Ising model on the triangular lattice: how to share the energy among clusters

The infinite triangular lattice consists of the integer points (x, y), with metric R² = x² + xy + y². Each site has a spin σ = ±1, and H = Σ J σᵢσⱼ, counting each pair once, with couplings labelled by symmetry class.

class | R² | example | pairs per site
1 | 1 | (0,0) to (1,0) | 3
3 | 4 | (0,0) to (2,0) | 3
4 | 7 | (0,0) to (2,1) | 6

Bound the ground-state energy per site, E₀, for (J₁, J₃, J₄) = (3, −1, 1), (5, 1, 2) and (−4, 1, 1).

With spatial averages C = ⟨σᵢσⱼ⟩, the energy per site is E = 3J₁C₁ + 3J₃C₃ + 6J₄C₄. If a cluster's energy ε averages to E over its symmetry images, then E₀ ≥ min ε. Equal shares divide each coefficient by the number of such terms in the cluster. Optimized shares, from a linear program, move weight between terms that are congruent under the lattice's symmetries. Consistent marginals also allow differences of congruent products that are not in H, which average to zero too. Every bound is checked exactly on all states. The clusters need not be nested, and a site's letter also stands for its value.

sites | cluster | terms in C₁, C₃, C₄ | states up to symmetry
6 | a (1,0), b (3,0), c (0,1), d (3,1), e (0,3), f (1,3) | 3, 3, 6 | 16
8 | a (1,−1), b (0,0), c (1,0), d (2,0), e (−1,1), f (0,1), g (1,1), k (0,2) | 13, 6, 2 | 84
10 | a (1,−1), b (2,−1), c (0,0), d (1,0), e (2,0), f (0,1), g (1,1), k (2,1), l (0,2), m (1,2) | 19, 8, 6 | 312
13 | a (2,−1), b (0,0), c (1,0), d (2,0), e (3,0), f (0,1), g (1,1), k (2,1), l (−1,2), m (0,2), o (1,2), p (2,2), r (0,3) | 24, 15, 12 | 828

The 6-site cluster can be checked by hand. The table below lists its states up to symmetry and a flip of all spins, with their sums of the terms in C₁, C₃, C₄, and their energies.
For (3, −1, 1), equal shares for (C₁, C₃, C₄) are (3, −1, 1), which gives ε₁ ≥ −12.
For (5, 1, 2), equal shares are (5, 1, 2), which gives ε₂ ≥ −18.
For (−4, 1, 1), equal shares are (−4, 1, 1), which gives ε₃ ≥ −15.

abcdef | sums of its terms | ε₁ | ε₂ | ε₃
++++++ | 3, 3, 6 | 12 | 30 | −3
+++++− | 1, 1, 2 | 4 | 10 | −1
++++−− | 3, −1, −2 | 8 | 10 | −15
+++−+− | −1, 3, −2 | −8 | −6 | 5
+++−−+ | −1, −1, 2 | 0 | −2 | 5
+++−−− | 1, 1, −2 | 0 | 2 | −5
++−−++ | −1, −1, −2 | −4 | −10 | 1
++−−+− | −3, 1, −2 | −12 | −18 | 11
+−++−− | 1, −3, −2 | 4 | −2 | −9
+−−++− | −3, −3, 6 | 0 | −6 | 15

For (3, −1, 1), take σ = −1 only where y ≡ 0 mod 2 (2-site cell). Its moments (C₁, C₃, C₄) are (−1/3, 1, −1/3), so E₀ ≤ −8. The table gives a lowest state of each cluster under equal shares, and its lower bounds. Gaps, in brackets, are relative to the ordering energy (a uniformly random configuration’s energy minus this one’s), 8. An entry “same” repeats the bound to its left.

sites | lowest state | equal | optimized | marginals
6 | ++−−+− | −12 (50%) | same | same
8 | +−+−+−+− | −162/13 (56%) | −10 (25%) | −8
10 | ++−−−+++−− | −158/19 (3.9%) | −8 | same
13 | ++−−+−+−+−−++ | −87/10 (8.8%) | −8 | same

So E₀ = −8. On 8 sites equal shares pick +−+−+−+−, which, averaged over the cluster's symmetries, gives ⟨ac⟩ = 0 but ⟨ab⟩ = −1, although these are congruent. On 8 sites optimized shares still allow ++−+−++− (1/3), ++−−+−+− (1/3) and +−+−+−+− (1/3), which give ⟨af⟩ = 1/3 but ⟨ad⟩ = −1/3.

For (5, 1, 2), take σ = +1 only where x − y ≡ 0 mod 3 (3-site √3×√3 cell). Its moments are (−1/3, −1/3, −1/3), so E₀ ≤ −10. Gaps, in brackets, are relative to the ordering energy, 10.

sites | lowest state | equal | optimized | marginals
6 | ++−−+− | −18 (80%) | same | same
8 | ++−+−++− | −244/13 (88%) | −16 (60%) | −13 (30%)
10 | +++−+++−−− | −273/19 (44%) | −10 | same
13 | ++−−+−+−+−−++ | −213/10 (113%) | −10 | same

So E₀ = −10. On 8 sites equal shares pick ++−+−++−, which gives ⟨ae⟩ = −1 but ⟨ag⟩ = 0.

For (−4, 1, 1), take σ = −1 only where y ≡ 0, 1, 2 mod 6 (6-site cell). Its moments are (5/9, 1/9, −1/3), so E₀ ≤ −25/3. Gaps, in brackets, are relative to the ordering energy, 25/3.

sites | lowest state | equal | optimized | marginals
6 | ++++−− | −15 (80%) | same | same
8 | ++++−++− | −151/13 (39%) | −11 (32%) | −9 (8.0%)
10 | ++++++−−−− | −501/38 (58%) | −69/7 (18%) | −9 (8.0%)
13 | ++++++++−−−−− | −51/5 (22%) | −69/7 (18%) | −9 (8.0%)

So −9 ≤ E₀ ≤ −25/3. On 8 sites equal shares pick ++++−++−, which gives ⟨cf⟩ = 1 but ⟨ab⟩ = 0.

The linear programs for the two largest clusters took 0.2 s on 10 sites and 0.3 s on 13 sites.